Consistent marginals for the spin-1 Heisenberg sawtooth chain with single-ion anisotropy

Each cell n ∈ ℤ has spins aₙ and bₙ of length 1 (ħ = 1), and

H = Σₙ [aₙ·bₙ + bₙ·aₙ₊₁ + 1.5 aₙ·aₙ₊₁ − (aᶻₙ)² − (bᶻₙ)²].

Bound the ground-state energy per cell, e, by requiring a cluster's density matrix to look translation invariant.

Gaps and percentages come from the printed, rounded numbers, unless stated otherwise.

On the consecutive sites a₁, b₁, a₂, b₂ (written a₁…b₂), sharing each term equally among its copies gives

K = (1/2) (a₁·b₁ + a₂·b₂) + b₁·a₂ + (3/2) a₁·a₂ − (1/2) [(aᶻ₁)² + (aᶻ₂)² + (bᶻ₁)² + (bᶻ₂)²],

whose translates add up to H. The lowest sectors of K begin at −4.964 for total Sᶻ = 0 (19 states), −4.887 for ±1 (16) and −5.426 for ±2 (10). So e ≥ −5.426 (bounds are verified and rounded outwards). Averaged over translations, the true state has the same reduced density matrix (marginal) on a₁b₁ and a₂b₂, and minimizing ⟨K⟩ under that condition raises the bound to −4.729. To see what matters, each row below requires one more operator to have the same mean on all its copies in the cluster. Each was picked for its gain and simplicity, from up to 13 tried at that step.

operator | copies' means in the previous optimal density matrix | e ≥ | part of the full gain so far | lost if only this row is dropped (from unrounded values)
aₙ·bₙ | 0.95, −0.98 | −4.863 | 81% | 20%
(aₙ·bₙ)² | 1.03, 1.60 | −4.779 | 93% | 0.6%
(bᶻₙ)² | 0.89, 1.00 | −4.748 | 97% | 1%
aᶻₙbᶻₙ | −0.13, −0.04 | −4.744 | 98% | under 0.1%
(aᶻₙ)²(bᶻₙ)² | 0.660, 0.676 | −4.743 | 98% | 2%
(aᶻₙ)² | 0.745, 0.731 | −4.729 | 100% | 2%

The multipliers of these conditions add terms that cancel between translates. Rounded, they give the certificate

K′ = 0.9 a₁·b₁ + 0.1 a₂·b₂ + b₁·a₂ + 1.5 a₁·a₂ + 1.5 (aᶻ₁)² − 2.5 (aᶻ₂)² + 0.8 (bᶻ₁)² − 1.8 (bᶻ₂)² − 2.1 (aᶻ₁)²(bᶻ₁)² + 2.1 (aᶻ₂)²(bᶻ₂)².

The multiplier of (aₙ·bₙ)² rounds to zero. The multiplier of aᶻₙbᶻₙ rounds to zero. The lowest sectors of K′ begin at −4.730 for total Sᶻ = 0, −4.724 for ±1 and −4.771 for ±2. So e ≥ −4.771. The last row's −4.729 uses the multipliers before rounding, in a separate certificate.

Matrix-product states of bond dimension χ give e ≤ −3.998 (χ = 2), −4.106 (χ = 4), −4.145 (χ = 8), −4.152 (χ = 16) and −4.154 (χ = 32). The best product state found has −3.516, so the correlation energy is about 0.638. The table's three lower bounds impose no condition, equal means for the terms of H, and equal marginals. The gap from the third to −4.154 is given relative to the correlation energy.

best cluster tried of each length | states | no condition | terms of H | marginals | gap | time
a₁b₁a₂ | 27 | −4.851 | −4.851 | −4.851 | 109% | 0.04 s
a₁…b₂ | 81 | −5.426 | −4.787 | −4.729 | 90% | 0.1 s
a₁…a₃ | 243 | −4.518 | −4.381 | −4.305 | 24% | 0.3 s
a₁…b₃ | 729 | −4.891 | −4.379 | −4.256 | 16% | 1 s

Hence −4.256 ≤ e ≤ −4.154. The lower bound comes from the marginals on a₁…b₃, by a separate certificate that is not printed. On a₁…b₃, operators outside H close 55% of the gap left at −4.379.

uncertified mean | optimum on 4 spins | on 6 | trial state
aₙ·bₙ | −0.237 | −0.416 | −0.495
bₙ·aₙ₊₁ | −0.245 | −0.425 | −0.495
aₙ·aₙ₊₁ | −1.710 | −1.166 | −1.026
(aᶻₙ)² | 0.740 | 0.743 | 0.715
(bᶻₙ)² | 0.941 | 0.923 | 0.910
(aₙ·bₙ)² | 1.409 | 1.417 | 1.333
aᶻₙbᶻₙ | −0.078 | −0.192 | −0.224
(aᶻₙ)²(bᶻₙ)² | 0.687 | 0.677 | 0.637

The optimum has entropy 2.13 bits on a₁…b₂ but 2.77 on a₁b₁, a drop that no translation-invariant state can have. On a₁…b₃ the drop is 0.22 bits.

With coefficient g on O = (aᶻₙ)² + (bᶻₙ)², equal marginals within a₁…b₃ and freshly optimized trial states with χ ≤ 16 give:

g | e ≥ | e ≤ | product state | gap | ⟨O⟩ at the optimum | in the trial state
−0.25 | −3.071 | −2.977 | −2.225 | 13% | 1.496 | 1.509
−0.5 | −3.452 | −3.359 | −2.632 | 13% | 1.549 | 1.548
−1 | −4.256 | −4.152 | −3.516 | 16% | 1.666 | 1.623
−1.5 | −5.112 | −4.998 | −4.500 | 23% | 1.756 | 1.815
−2 | −6.011 | −5.923 | −5.500 | 21% | 1.837 | 1.877